How much frustration a ferromagnet on a six-coordinated tetragonal net survives, J = (−1, −0.5, J₃)

Spins 1/2 sit on an infinite six-coordinated tetragonal net. Its 3D cell has four sites (A1 to A4), and A4(0,0,2) is A4 shifted by (0,0,2) cells. Each cell's twelve bonds form three symmetry classes:
class 1, J₁ = −1: A1–A2, A1–A4(0,0,2), A2–A3(0,0,−2), A3–A4(0,0,−1) (making chains)
class 2, J₂ = −0.5: A1–A3(1,0,0), A1–A3(1,0,1), A2–A4(0,1,0), A2–A4(0,1,−1) (making chains)
class 3, J₃ > 0: A1–A2(0,0,2), A1–A4, A2–A3, A3–A4(0,0,1) (making chains)
H = Σ J Sᵢ·Sⱼ counts each bond once, with ħ = 1. Bound J₃*, the largest J₃ at which the fully polarized state is a ground state.

Bounds are rounded outwards (lower ones down, upper ones up). Gaps and percentages come from the printed bounds.

Let p₁, p₂, p₃ average the singlet projector Π = 1/4 − S·S by class. A cell's energy exceeds the polarized state's by 4p₁ + 2p₂ − 4J₃p₃. Three spins obey aΠ₁₂ + bΠ₂₃ ≥ Π₁₃/(1/a + 1/b) for a, b > 0, like conductances in series. The path A1–A3(1,0,1)–A1(0,0,1)–A3(1,0,2)–A1(0,0,2)–A2(0,0,2) spans a class-3 bond. Sharing each ferromagnetic coupling among that path's symmetry copies gives 1 to its one class-1 bond and 1/8 to each of its four class-2 bonds. So J₃* ≥ 1/(1 + 4 × 8) = 1/33.

To test magnons of long wavelength, tilt the spins by small angles proportional to u = 0, 0, −1, 0 on A1, A2, A3, A4, growing by 1, 0 and 0 per cell along the axes. A bond's Π is then proportional to (Δu)², and by class Σ(Δu)² is 2 × 1² = 2, 0 and 2 × 1² = 2. So J₃* ≤ 2/2 = 1.

This optimized state lies below the polarized one for J₃ over its entry, by interval arithmetic.
state | J₃* ≤
one magnon, with Bloch phases (180°, 180°, 68°) per cell | 0.051
A search for compact bound states of two, three or four magnons found none that beats one magnon.

Spread the coefficients of 4p₁ + 2p₂ − 4J₃p₃ over a cluster to make an operator W, perhaps with added terms whose weights cancel over equivalent places. If W ≥ 0, then summing its symmetry copies shows that no state lies below the polarized one, so J₃* ≥ J₃. Here are five of 38 clusters tried with tuned weights, each the best trade-off of bound and simplicity in its size range, except III, picked as a weaker contrast:
I, a square with two of its 16 neighbours and one further site: A1, A2, A3, A2(0,0,2), A4(0,1,0), A4(0,1,1), A2(0,0,1)
II, a hexagon with four of its 23 neighbours: A1, A4, A2(0,−1,0), A4(0,0,−1), A3, A2(0,0,2), A4(0,0,1), A1(0,0,−1), A2(0,−1,1), A3(1,0,0)
III, a hexagon with six of its 22 neighbours: A1, A2, A4(0,1,0), A1(0,1,0), A4(0,1,2), A2(0,0,2), A3, A3(0,1,1), A2(0,0,1), A4(0,1,1), A4(0,1,−1), A2(0,0,3)
IV, a hexagon with seven of its 22 neighbours: A1, A2, A3, A4(0,0,1), A2(0,−1,1), A4, A1(0,0,−1), A4(0,0,−1), A2(0,0,2), A1(0,0,−2), A2(0,−1,0), A3(0,0,2), A3(1,0,0)
V, a hexagon with eight of its 24 neighbours: A1, A4, A2(0,−1,0), A4(0,0,−1), A1(0,0,−1), A3(1,0,0), A2, A3, A4(0,0,1), A1(0,0,−2), A2(0,−1,1), A3(1,0,−1), A2(0,0,2), A3(0,0,−2)
The table has the best J₃ at which a search by Newton's method certified each, to 0.001, with the number of free weights in brackets.
cluster | sites | equal weights | tuned weights | added pair terms | added four-site terms | gap relative to 0.051 | seconds
I | 7 | 0.030 | 0.030 (1) | 0.030 (2) | none free | 41% | 0.3
II | 10 | 0.021 | 0.036 (10) | 0.036 (26) | not run | 29% | 4
III | 12 | 0.019 | 0.030 (5) | 0.030 (16) | not run | 41% | 5
IV | 13 | 0.019 | 0.038 (16) | 0.039 (53)* | not run | 24% | 65
V | 14 | 0.017 | 0.038 (8) | 0.039 (24) | not run | 24% | 30
A * after a bound marks a search that stopped early.

At J₃ = 0.038, number the sites of V from 1 to 14 and share out these weights evenly:
Π, class 1, total 4: 1.7 over 1–7, 4–8; 2 over 2–10, 5–9; 0.3 over 7–14, 8–13
Π, class 2, total 2: 0.5 over 1–6, 3–4; 0.5 over 2–3, 5–6; 0.5 over 2–11, 5–12; 0.5 over 9–11, 10–12
Π, class 3, total −0.152: −0.1 over 1–2, 4–5; 0 over 1–13, 4–14; 0.048 over 7–8; −0.1 over 7–10, 8–9
Interval Cholesky factorization proves W ≥ 0.00080 outside the polarized multiplet, where it vanishes, so J₃* ≥ 0.038.

The best lower bound is the table's entry for IV with added pair terms, whose certificate isn't printed. So 0.039 ≤ J₃* ≤ 0.051. Cluster IV closes 42% of the distance from 1/33 to 0.051. No state tried beats the single magnon's 0.051, but the bounds leave room for one.